Raising a lower bound for paired electrons, a few operators at a time: one C–N σ bond and one C–O σ bond of the molecule O=C(F)NO with its F–C–N–O5 dihedral at 90°

The molecule CH₂FNO₂ (SMILES O=C(F)NO, with its heavy atoms numbered from the left), turned about its C–N bond so that the dihedral F–C–N–O5 is 90° (from 180°). Bond lengths in Å: O1–C 1.19; C–N 1.33. We keep 4 electrons in 4 localized RHF/6-31G* orbitals, and freeze the other 36. Filled in the mean field: 1 = σ(O1–C), 2 = σ(C–N). Empty: 3 = σ*(C–N), 4 = σ*(O1–C).

We keep only the states in which every orbital is empty or holds a pair (seniority zero), so that each orbital is a pseudospin. Let b_p remove the pair from orbital p, and n_p = b_p†b_p. Operators on different orbitals commute, b_p b_p = 0 and b_p b_p† = 1 − n_p. Then H = Σ ε_p n_p + Σ_(p<q) [V_pq n_p n_q + K_pq (b_p†b_q + b_q†b_p)], where ε is the energy of a pair, V the repulsion of two pairs and K the exchange integral. It is defined by these rounded values, in millihartree, and any others are zero.
ε1 = −5189, ε2 = −4610, ε3 = −2158, ε4 = −2037
V12 = 1618, V13 = 1770, V14 = 2767, V23 = 2585, V24 = 1728, V34 = 1846
K12 = 6, K13 = 14, K14 = 170, K23 = 164, K24 = 16, K34 = 28

E₀ is the lowest energy of this H for 2 pairs. Leaving out states can only raise the energy, so a lower bound for this H is not one for the whole active space. ⟨H⟩ is linear in the moments, the expectation values of normal-ordered products. As H is real, we can take the state to be real, so that a product and its adjoint have the same moment. Minimizing ⟨H⟩ over all values of the moments that meet a chosen set of necessary conditions is a semidefinite program, and gives a lower bound (the moment or sum-of-squares hierarchy, or bootstrap).

The conditions that we impose are:
- Products of occupations have the moments of some probability distribution over determinants with 2 pairs. Any other moment has the box bounds ±0.5.
- The square O†O has ⟨O†O⟩ ≥ 0 for every real combination O of the operators in a chosen basis, so that their moment matrix ⟨A†B⟩ is positive semidefinite. The basis can hold products of b, b† and n on up to two orbitals. The matrix has a block for each change in the number of pairs: b (with nb), b† (with nb†), b†b (with 1, n and nn), bb and b†b†. A moment enters the program when it first appears in H or in a condition, so a larger basis can bring new unknowns. So we test a candidate on the known part of its matrix, leaving out the operators whose products with it are new moments.

This H is small enough to diagonalize, so we do that first. To make a trial state, we take the main kets of the exact lowest state, and optimize and round their amplitudes. This trial state, which we don't normalize, gives an upper bound. Its kets list the orbitals that hold a pair.
ψ = 500|1 2⟩ − 31|1 3⟩ − 26|2 4⟩ − 2|1 4⟩ + 2|3 4⟩
Its energy is U ≈ −8200.171, and its correlation energy, counted from its first ket, is 19.2. The orbitals hold 1.99, 1.99, 0.01 and 0.01 electrons. By the gap we mean U minus the lower bound, and by a gain or loss a rise or fall of the lower bound. We also use E₀ to judge our progress and decide when to stop.

We start with an empty basis. The bound is then −8579.

At each step we look for single operators or small groups that would rule out the current minimizer, and shortlist them, mainly by cheap estimates that use ψ. We try each candidate by solving again, and keep the one that raises the bound most per operator. Those that we show or work through are picked afterwards: the winner, and a sample that favours large gains and violations. Choices are made before rounding, and ties or very near ties are broken arbitrarily. Gains, losses and computed bounds follow from the rounded gaps, so a very small gain or loss shows as zero. Moments, matrix entries, weights and other diagnostics are each rounded from unrounded values, so they can disagree in the last digits, or show as zero when small. Numbers are computed in floating point unless they are called proved. Proved bounds are rounded outwards, and the windows between them come from the printed numbers, as do percentages. By the minimizer we mean the optimal moments, taken near their analytic centre if they aren't unique.

The dual solution is a certificate: it writes ⟨H⟩ as the bound plus nonnegative terms, such as weighted squares. A term's slack is its value in ψ, so the slacks add up to the gap and show where the bound, or ψ, falls short. In a tight certificate, an operator's square can therefore have a large weight only if the operator nearly annihilates ψ. A certificate's split into squares isn't unique, so squares that we quote in different places can come from different splits. In tables, O combines the new operators, and perhaps some already in the basis, so that its square has a negative average at the minimizer.

Step 1. The gap is 379. We try 23 candidates, and show 9.
The off-diagonal moments that lower the minimizer's energy most, relative to ψ, are ⟨b1†b4⟩ = −0.5 (−0.05 in ψ; coefficient 340 in ⟨H⟩, counting every term with this moment), ⟨b2†b3⟩ = −0.5 (−0.06 in ψ; coefficient 328 in ⟨H⟩), ⟨b3†b4⟩ = −0.5 (0.00 in ψ; coefficient 56 in ⟨H⟩) and ⟨b2†b4⟩ = −0.5 (0.00 in ψ; coefficient 32 in ⟨H⟩).
add | O | ⟨O†O⟩ | in ψ | gain
n1, b1†b4 | b1†b4 + 0.4 n1 | −0.24 | 0.12 | 161
b1, b3, b4 | b3 + b4 + 0.6 b1 | −1.8 | 0.30 | 203
b1, b4 | b4 + 0.4 b1 | −0.24 | 0.12 | 161
b2, b3, b4 | b3 + b4 + 0.6 b2 | −1.8 | 0.29 | 198
b1†, b2† | b1† + b2† | −1.0 | 0.01 | 6
b1†, n1b4† | b1† + 0.4 n1b4† | −0.24 | 0.12 | 161
b4†, n4b1† | n4b1† + 0.4 b4† | −0.24 | 0.12 | 161
n1b4†, n4b1† | n4b1† + 0.4 n1b4† | −0.24 | 0.12 | 161
n3b4†, n4b3† | n3b4† + n4b3† | −1.0 | 0.01 | 28
We keep n1 and b1†b4. To see why b1†b4 and n1 go together, note that b1†b4|2 4⟩ = n1|1 2⟩. These kets have amplitudes −26 and 500 in ψ, so they cancel in b1†b4 + 0.052 n1. Its square averages to 0.000001 in ψ, against 0.0027 for b1†b4 alone. The new certificate has n1 in the square of b1†b4 + 0.05 n1, with weight 3271, and its cross terms with n1 supply all of the coefficient 340 of ⟨b1†b4⟩ in ⟨H⟩.

Step 2. The gap is 217.7. We try 22 candidates, and show 11.
Terms with most slack, taking at most one from each block: 328(0.5 + ⟨b2†b3⟩) has 144.
(a) The minimizer has ⟨b2†b3⟩ = −0.5 (−0.06 in ψ; coefficient 328 in ⟨H⟩), ⟨n2⟩ = 1, ⟨n3⟩ = 0 and ⟨n2n3⟩ = 0. For O = b2†b3 + 0.4 n2,
⟨O†O⟩ = [⟨n3⟩ − ⟨n2n3⟩] + 0.16⟨n2⟩ + 0.8⟨b2†b3⟩ = 0.00 + 0.16 − 0.40 = −0.24, against 0.11 in ψ.
Adding n2 and b2†b3 would bring in the new moments ⟨n1b2†b3⟩, ⟨n2b1†b4⟩ and ⟨b1†b3†b2b4⟩, and constrain ⟨b2†b3⟩, whose box-bound term has slack 144. They gain 153.7, though neither helps alone.
(b) The minimizer has ⟨b1†b3⟩ = −0.5 (0.00 in ψ; coefficient 28 in ⟨H⟩), ⟨b1†b2⟩ = −0.5 (0.00 in ψ; coefficient 12 in ⟨H⟩) and ⟨n1⟩ = 1.00. For O = b3 + 0.5 b1 + 0.5 b2,
⟨O†O⟩ = ⟨n3⟩ + 0.25⟨n1⟩ + 0.25⟨n2⟩ + ⟨b1†b3⟩ + ⟨b2†b3⟩ + 0.5⟨b1†b2⟩ = 0.00 + 0.25 + 0.25 − 0.50 − 0.50 − 0.25 = −0.75, against 0.44 in ψ.
Adding b1, b2 and b3 would constrain ⟨b2†b3⟩, ⟨b1†b3⟩ and ⟨b1†b2⟩, whose box-bound terms have slack 144 + 14 + 6 = 164. They gain 168.5.
Gains from other candidates: the constant and b2†b3 → 153.6; the constant, b2†b3 and b3†b4 → 181.5; the constant, b3†b2 and b4†b3 → 28.0; b3†b2 and n3 → 153.7; b2, b3 and b4 → 196.1; b1†, b2† and b3† → 172.2; b2† and b3† → 153.7; b2† and n2b3† → 153.7; n2b3† and n3b2† → 153.7.
We keep n2 and b2†b3. Note that b2†b3|1 3⟩ = n2|1 2⟩. These kets have amplitudes −31 and 500 in ψ, so they cancel in b2†b3 + 0.062 n2. Its square averages to 0.000001 in ψ, against 0.0038 for b2†b3 alone. The new certificate has n2 in the square of b2†b3 + 0.06 n2, with weight 2614, and its cross terms with n2 supply all of the coefficient 328 of ⟨b2†b3⟩ in ⟨H⟩.

Step 3. The gap is 64.0. We try 22 candidates, and show 7.
Terms with most slack: 56(0.5 + ⟨b3†b4⟩) has 28; 32(0.5 + ⟨b2†b4⟩) has 16; 28(0.5 + ⟨b1†b3⟩) has 14.
Off the diagonal, the energy is lowered most by ⟨b3†b4⟩ = −0.5 (0.00 in ψ; coefficient 56 in ⟨H⟩), ⟨b2†b4⟩ = −0.5 (0.00 in ψ; coefficient 32 in ⟨H⟩), ⟨b1†b3⟩ = −0.5 (0.00 in ψ; coefficient 28 in ⟨H⟩) and ⟨b1†b2⟩ = −0.5 (0.00 in ψ; coefficient 12 in ⟨H⟩).
The minimizer has ⟨b3†b4⟩ = −0.5 (0.00 in ψ; coefficient 56 in ⟨H⟩), ⟨n3⟩ = 0.00, ⟨n4⟩ = 0.00 and ⟨n3n4⟩ = 0.00. For O = b4†b3 + 0.9 n4 + 0.3,
⟨O†O⟩ = [⟨n3⟩ − ⟨n3n4⟩] + 0.81⟨n4⟩ + 0.09 + 2.4⟨b3†b4⟩ + 0.54⟨n4⟩ = 0.00 + 0.00 + 0.09 − 1.20 + 0.00 = −1.11, against 0.10 in ψ.
Adding the constant, b4†b3 and n4 would bring in 4 new moments, and constrain ⟨b3†b4⟩, whose box-bound term has slack 28. They gain 27.9, though none of them helps alone.
Other candidates:
add | O | ⟨O†O⟩ | in ψ | gain
b1†b2 | b1†b2 + 0.8 n1 − 0.6 n2 | −0.76 | 0.046 | 6.0
b2†b4 | b2†b4 + 0.4 n2 | −0.24 | 0.16 | 14.4
b4†b3, n4 | b4†b3 + n4 | −1.0 | 0.01 | 27.9
b2, b3, b4 | b4 + 0.9 b3 + 0.3 b2 | −1.1 | 0.06 | 42.4
b3, b4 | b3 + b4 | −1.0 | 0.01 | 27.8
n3b4†, n4b3† | n3b4† + n4b3† | −1.0 | 0.01 | 27.9
We keep b2†b4.

Step 4. The gap is 49.6. We try 22 candidates, and show 7.
The minimizer has ⟨b1†b2⟩ = −0.5 (0.00 in ψ; coefficient 12 in ⟨H⟩), ⟨n1⟩ = 1.00, ⟨n2⟩ = 1.00, ⟨n4⟩ = 0.00, ⟨n1n4⟩ = 0, ⟨n2n4⟩ = 0 and ⟨n4b1†b2⟩ = 0.00. For O = b1†b4† + b2†b4†,
⟨O†O⟩ = [1 − ⟨n1⟩ − ⟨n4⟩ + ⟨n1n4⟩] + [1 − ⟨n2⟩ − ⟨n4⟩ + ⟨n2n4⟩] + 2[⟨b1†b2⟩ − ⟨n4b1†b2⟩] = 0.00 + 0.00 − 1.00 = −1.00, against less than 0.01 in ψ.
Adding b1†b4† and b2†b4† would constrain ⟨b1†b2⟩, whose box-bound term has slack 6. They gain 6.0.
Other candidates:
add | O | ⟨O†O⟩ | in ψ | gain
b1†b2 | b1†b2 + 0.8 n1 − 0.6 n2 | −0.76 | 0.046 | 6.0
b2†b1 | b2†b1 + 0.8 n2 − 0.6 n1 | −0.76 | 0.047 | 6.0
b3†b4 | b3†b4 + 0.4 n2 | −0.24 | 0.16 | 28.0
b4†b3 | b4†b3 + 0.4 n2 | −0.24 | 0.16 | 27.9
b3, n2b3, n2b4 | n2b4 + 0.7 b3 + 0.7 n2b3 | −1.4 | <0.01 | 28.0
n2b3, n2b4 | n2b3 + n2b4 | −1.0 | <0.01 | 28.0
We keep b3†b4. The new certificate has b3†b4 in the square of b2†b3 + 0.4 b3†b4 + 0.06 n2, with weight 1132.

Step 5. The gap is 21.60. We try 23 candidates, and show 10.
Terms with most slack: 28(0.5 + ⟨b1†b3⟩) has 14; 12(0.5 + ⟨b1†b2⟩) has 6.
Off the diagonal, the energy is lowered most by ⟨b1†b3⟩ = −0.5 (0.00 in ψ; coefficient 28 in ⟨H⟩), ⟨b1†b2⟩ = −0.5 (0.00 in ψ; coefficient 12 in ⟨H⟩) and ⟨b2†b4⟩ = −0.06 (0.00 in ψ; coefficient 32 in ⟨H⟩).
The minimizer has ⟨b1†b2⟩ = −0.5 (0.00 in ψ; coefficient 12 in ⟨H⟩) and ⟨b1†b3⟩ = −0.5 (0.00 in ψ; coefficient 28 in ⟨H⟩). For A = b1†b4†, B = b2†b4† and C = b3†b4†,
⟨A†A⟩ = 1 − ⟨n1⟩ − ⟨n4⟩ + ⟨n1n4⟩ = 0
⟨A†B⟩ = ⟨b1†b2⟩ − ⟨n4b1†b2⟩ = −0.50, ⟨B†B⟩ = 1 − ⟨n2⟩ − ⟨n4⟩ + ⟨n2n4⟩ = 0.00
⟨A†C⟩ = ⟨b1†b3⟩ − ⟨n4b1†b3⟩ = −0.5, ⟨B†C⟩ = ⟨b2†b3⟩ − ⟨n4b2†b3⟩ = −0.06, ⟨C†C⟩ = 1 − ⟨n3⟩ − ⟨n4⟩ + ⟨n3n4⟩ = 1.00
So O = A + 0.9B + 0.3C has ⟨O†O⟩ = −1.1, against 0.06 in ψ.
Adding b1†b4†, b2†b4† and b3†b4† would constrain ⟨b1†b3⟩ and ⟨b1†b2⟩, whose box-bound terms have slack 14.0 + 6.0 = 20.0. They gain 21.11.
Other candidates:
add | O | ⟨O†O⟩ | in ψ | gain
b1†b2 | b1†b2 + 0.8 n1 − 0.6 n2 | −0.76 | 0.046 | 6.00
b1†b3 | b1†b3 + 0.4 n1 | −0.24 | 0.16 | 12.35
b2†b1 | b2†b1 + 0.8 n2 − 0.6 n1 | −0.76 | 0.047 | 7.30
b4†b1, b4†b3 | b4†b3 + 0.4 b4†b1 | −0.24 | 0.16 | 13.37
b1, b3 | b3 + 0.4 b1 | −0.24 | 0.16 | 12.19
b1†, n1b2†, n1b3† | b1† + 0.9 n1b2† + 0.3 n1b3† | −1.1 | 0.06 | 19.48
b2†, n2b1† | b2† + n2b1† | −1.0 | 0.01 | 6.00
b3†, n3b1† | n3b1† + 0.4 b3† | −0.24 | 0.16 | 12.35
b1†b4†, b3†b4† | b1†b4† + 0.4 b3†b4† | −0.24 | 0.16 | 13.95
We keep b1†b3.

Step 6. The gap is 9.25. We try 22 candidates, and show 6.
Terms with most slack: 12(0.5 + ⟨b1†b2⟩) has 6.0; the square of b1†b4 + 0.79 b1†b3 + 0.4 b2†b4 + 0.21 b2†b3 + … with weight 277 has 1.8.
Off the diagonal, the energy is lowered most by ⟨b1†b2⟩ = −0.5 (0.00 in ψ; coefficient 12 in ⟨H⟩), ⟨b1†b4⟩ = −0.061 (−0.052 in ψ; coefficient 340 in ⟨H⟩) and ⟨b2†b4⟩ = −0.06 (0.00 in ψ; coefficient 32 in ⟨H⟩).
The minimizer has ⟨b1†b2⟩ = −0.5 (0.00 in ψ; coefficient 12 in ⟨H⟩), ⟨n1⟩ = 1.00, ⟨n2⟩ = 1.00 and ⟨n1n2⟩ = 1.00. For O = b1†b2 + 0.8 n1 − 0.6 n2,
⟨O†O⟩ = [⟨n2⟩ − ⟨n1n2⟩] + 0.64⟨n1⟩ + 0.36⟨n2⟩ + 1.6⟨b1†b2⟩ − 0.96⟨n1n2⟩ = 0.00 + 0.64 + 0.36 − 0.80 − 0.96 = −0.76, against 0.046 in ψ.
Adding b1†b2 would constrain ⟨b1†b2⟩, whose box-bound term has slack 6.0. It gains 6.99.
Other candidates:
add | O | ⟨O†O⟩ | in ψ | gain
b2†b1 | b2†b1 + 0.8 n2 − 0.6 n1 | −0.76 | 0.047 | 8.86
b1†, b2†, n2b1† | b2† + 0.7 b1† + 0.7 n2b1† | −1.4 | 0.01 | 6.00
n1b2†, n2b1† | n1b2† + n2b1† | −1.0 | 0.01 | 6.00
b1†b3†, b2†b3† | b1†b3† + b2†b3† | −1.0 | <0.01 | 6.05
b1†b4†, b2†b4† | b1†b4† + b2†b4† | −1.0 | <0.01 | 6.05
We keep b2†b1. The new certificate has b2†b1 in the square of b3†b4 + 0.87 b1†b3 − 0.84 b2†b1 − 0.005 n2 + …, with weight 1394, and its cross terms with b2†b1 supply all of the coefficient 12 of ⟨b1†b2⟩ in ⟨H⟩.

If a square averages to −v at the minimizer, forcing it up to zero should raise the bound by about kv²/2, where k is its stiffness. A new operator often gains more than that, since it allows other squares too. One extra solve gives the stiffness of every square: 1/k = gᵀ(∇²Φ)⁻¹g, where g is the gradient of that average with respect to the independent moments, and Φ = −μ Σ log det is the interior-point solver's barrier, summed over the blocks and scalar inequalities, at the central path's point with μ = gap/200. These estimates can be a poor guide, so we leave them out at steps where box bounds account for much of the gap, and out of a step's table, or its set of worked examples, if that has an estimate far above the gap.

Step 7. The gap is 0.386. We try 23 candidates, and show 11.
(a) The minimizer has ⟨n1b3†b4⟩ = −0.0047 (0.000 in ψ; coefficient 0 in ⟨H⟩), ⟨n4⟩ = 0.0029, ⟨n1n3⟩ = 0.0038 and ⟨n3n4⟩ = 0.0001. For O = b3†b4 + 0.9 n1n3,
⟨O†O⟩ = [⟨n4⟩ − ⟨n3n4⟩] + 0.81⟨n1n3⟩ + 1.8⟨n1b3†b4⟩ = 0.0028 + 0.0031 − 0.0085 = −0.0026, against 0.0062 in ψ.
Adding n1n3 would bring in the new moments ⟨n3b1†b4⟩ and ⟨n1n3b2†b4⟩, and give the enlarged matrix the lowest eigenvalue −0.0029, whose eigenvector's square has stiffness 8300, which suggests a gain of 0.035. It gains 0.069.
(b) The minimizer has ⟨b1†b3⟩ = −0.007 (0.000 in ψ; coefficient 28 in ⟨H⟩). For A = b2†b1, B = b2†b3, C = n2 and D = b3†b1,
⟨A†A⟩ = ⟨n1⟩ − ⟨n1n2⟩ = 0.00386
⟨A†B⟩ = ⟨b1†b3⟩ − ⟨n2b1†b3⟩ = −0.00037, ⟨B†B⟩ = ⟨n3⟩ − ⟨n2n3⟩ = 0.00389
⟨A†C⟩ = ⟨b1†b2⟩ = −0.0002, ⟨B†C⟩ = ⟨b2†b3⟩ = −0.0618, ⟨C†C⟩ = ⟨n2⟩ = 1.00
⟨A†D⟩ = ⟨n1b2†b3⟩ = −0.0614, ⟨B†D⟩ = 0, ⟨C†D⟩ = ⟨n2b1†b3⟩ = −0.007, ⟨D†D⟩ = ⟨n1⟩ − ⟨n1n3⟩ = 0.99
So O = A + B + 0.06C + 0.06D has ⟨O†O⟩ = −0.00068, against 0.000018 in ψ.
Adding b3†b1 would bring in the new moments ⟨b1†b2†b3b4⟩ and ⟨n3b1†b4⟩, and give eigenvalue −0.00039 and stiffness 2200000, so we expect 0.17. It gains 0.171.
(c) The minimizer has ⟨n2b3†b4⟩ = −0.0050 (0.000 in ψ; coefficient 0 in ⟨H⟩) and ⟨n2n3⟩ = 0. For O = n2n3 + 0.8 b3†b4,
⟨O†O⟩ = ⟨n2n3⟩ + 0.64[⟨n4⟩ − ⟨n3n4⟩] + 1.6⟨n2b3†b4⟩ = 0.0000 + 0.0018 − 0.0080 = −0.0062, against 0.0017 in ψ.
Adding n2n3 would bring in the new moments ⟨n2n3b1†b4⟩ and ⟨n3b2†b4⟩, and give eigenvalue −0.0045 and stiffness 6600, so we expect 0.067. It gains 0.276.
Gains from other candidates: the constant, b3†b1 and n4 → 0.303; the constant and n4 → 0.269; the constant and n2n4 → 0.163; b4†b2 and b4†b3 → 0.258; b1, n2b3 and n2b4 → 0.300; n2b1, n2b3 and n2b4 → 0.332; b1b2, b2b3 and b2b4 → 0.332; b1†b2†, b1†b3† and b2†b3† → 0.141.
We keep n2n3.

Step 8. The gap is 0.110. We try 23 candidates, and show 13.
Terms with most slack: the square of n2n3 − 0.62 b2†b3 + 0.36 b3†b4 − 0.35 b2†b1 + … with weight 2741 has 0.052.
(a) The minimizer has ⟨b2†b4⟩ = −0.008 (−0.004 in ψ; coefficient 32 in ⟨H⟩). For A = b3†b4, B = b2†b1 and C = b3†b2,
⟨A†A⟩ = ⟨n4⟩ − ⟨n3n4⟩ = 0.002684
⟨A†B⟩ = ⟨b1†b3†b2b4⟩ = 0.003234, ⟨B†B⟩ = ⟨n1⟩ − ⟨n1n2⟩ = 0.00390
⟨A†C⟩ = ⟨b2†b4⟩ − ⟨n3b2†b4⟩ = −0.0077, ⟨B†C⟩ = 0, ⟨C†C⟩ = ⟨n2⟩ − ⟨n2n3⟩ = 1.00
So O = A − 0.8B + 0.01C has ⟨O†O⟩ = −0.000048, against 0.000052 in ψ.
Adding b3†b2 would bring in the new moment ⟨b1†b2†b3b4⟩, and give eigenvalue −0.000089 and stiffness 4400000, so we expect 0.017. It gains 0.047.
(b) The minimizer has ⟨b3†b4⟩ = 0.0006 (0.0002 in ψ; coefficient 56 in ⟨H⟩). For A = b3†b4, B = b2†b1 and C = n3,
⟨A†A⟩ = ⟨n4⟩ − ⟨n3n4⟩ = 0.002684
⟨A†B⟩ = ⟨b1†b3†b2b4⟩ = 0.003234, ⟨B†B⟩ = ⟨n1⟩ − ⟨n1n2⟩ = 0.00390
⟨A†C⟩ = ⟨b3†b4⟩ = 0.00063, ⟨B†C⟩ = ⟨n3b1†b2⟩ = 0.00018, ⟨C†C⟩ = ⟨n3⟩ = 0.0039
So O = A − 0.8B − 0.1C has ⟨O†O⟩ = −0.000053, against 0.000021 in ψ.
Adding n3 would bring in the new moment ⟨n3b1†b4⟩, and give eigenvalue −0.000083 and stiffness 5700000, so we expect 0.020. It gains 0.047.
(c) The minimizer has ⟨n1b3†b4⟩ = 0.00048 (0.00025 in ψ; coefficient 0 in ⟨H⟩), ⟨n3⟩ = 0.0039 and ⟨n1n4⟩ = 0.000026. For O = n1b4 − 0.1 b3,
⟨O†O⟩ = ⟨n1n4⟩ + 0.01⟨n3⟩ − 0.2⟨n1b3†b4⟩ = 0.000026 + 0.000039 − 0.000096 = −0.000031, against 0.0000050 in ψ.
Adding b3 and n1b4 would give eigenvalue −0.000032 and stiffness 66000000, so we expect 0.034. They gain 0.058.
Gains from other candidates: the constant → 0.047; the constant, b3†b2 and n2n4 → 0.068; the constant and n4 → 0.068; b3†b1 → 0.019; b3†b1, n3 and n4 → 0.068; b4†b1 → 0.036; n4 → 0.039; n2n4 → 0.039; b1†b3†, b2†b3† and b2†b4† → 0.068; b1†b4†, b2†b4† and b3†b4† → 0.061.
We keep b3†b2. The new certificate has b3†b2 in the square of b3†b4 − 0.8 b2†b1 − 0.6 n2n3 + 0.006 b3†b2 + …, with weight 994, and its cross terms with b3†b2 supply 12 of the coefficient 32 of ⟨b2†b4⟩ in ⟨H⟩.

With 10 operators added, the bound is −8200.234 and the gap is 0.063. We stop here, because little is left to gain in this way.

Gains from completing one block: b†b → 0.021; b → 0.021; b† → 0.021; bb → 0.017; b†b† → 0.021.
Putting every allowed operator into the basis would leave a gap of 0.042.

For a proof in whole numbers, we take the conditions that we chose, and leave out operators or split blocks wherever that loses little. We then search for whole numbers near their sum-of-squares certificate for 20⟨H⟩, by lattice reduction and simulated annealing. Each Gram matrix Z below is given by its lower triangle. It is positive semidefinite, since in Gaussian elimination every pivot is positive, and so Σ Z_AB ⟨A†B⟩ ≥ 0.

n2n3: 76648
b1†b4: 0 42630
b2†b3: −2157 18804 36487
b2†b4: 135 0 439 34917
b3†b4: 579 0 −438 0 22682
b2†b1: −4281 −82 384 1574 −18804 15858
b1†b3: −330 121 4281 0 −59 60 1825
n2: −251 1574 3280 185 −140 120 384 310
n1: 109 1826 −3 0 121 −100 −104 −21 116
b3†b2: 2 0 −33 0 135 −111 0 −5 3 1
Pivots: 76648, 42630, 28132, 34910, 22671, 8.6, 1187, 7.3, 0.04, 0.009

Subtract the averages of all these from 20⟨H⟩. For example, these coefficients of 20⟨H⟩ split as follows:
⟨b1†b2⟩: 240 = 240 (b†b)
⟨b1†b3⟩: 560 = 560 (b†b)
⟨b1†b4⟩: 6800 = 6800 (b†b)
⟨b2†b3⟩: 6560 = 6560 (b†b)
⟨b2†b4⟩: 640 = 640 (b†b)
⟨b3†b4⟩: 1120 = 1120 (b†b)
The part of the remainder that has only occupations is −119754⟨n1⟩ − 92511⟨n2⟩ − 81472⟨n3⟩ − 140969⟨n4⟩ + 48260⟨n1n2⟩ + 37225⟨n1n3⟩ + 97970⟨n1n4⟩ + 12042⟨n2n3⟩ + 69477⟨n2n4⟩ + 59602⟨n3n4⟩ − 218⟨n1n2n3⟩.
Its values on determinants are −164005 on n1n2, −164003 on n2n4, −164001 on n1n3, −162839 on n3n4, −162753 on n1n4 and −161941 on n2n3.
Every other moment cancels.
So E₀ ≥ −164005/20. The computed bound was −8200.234, so this shorter proof gives up 0.016.

With the trial state, we have proved −8200.250 ≤ E₀ ≤ −8200.171, a window of 0.079, or 0.41% of ψ's correlation energy. Our earlier diagonalization gave E₀ ≈ −8200.213, so the lower bound is off by 0.037 and the upper by 0.042.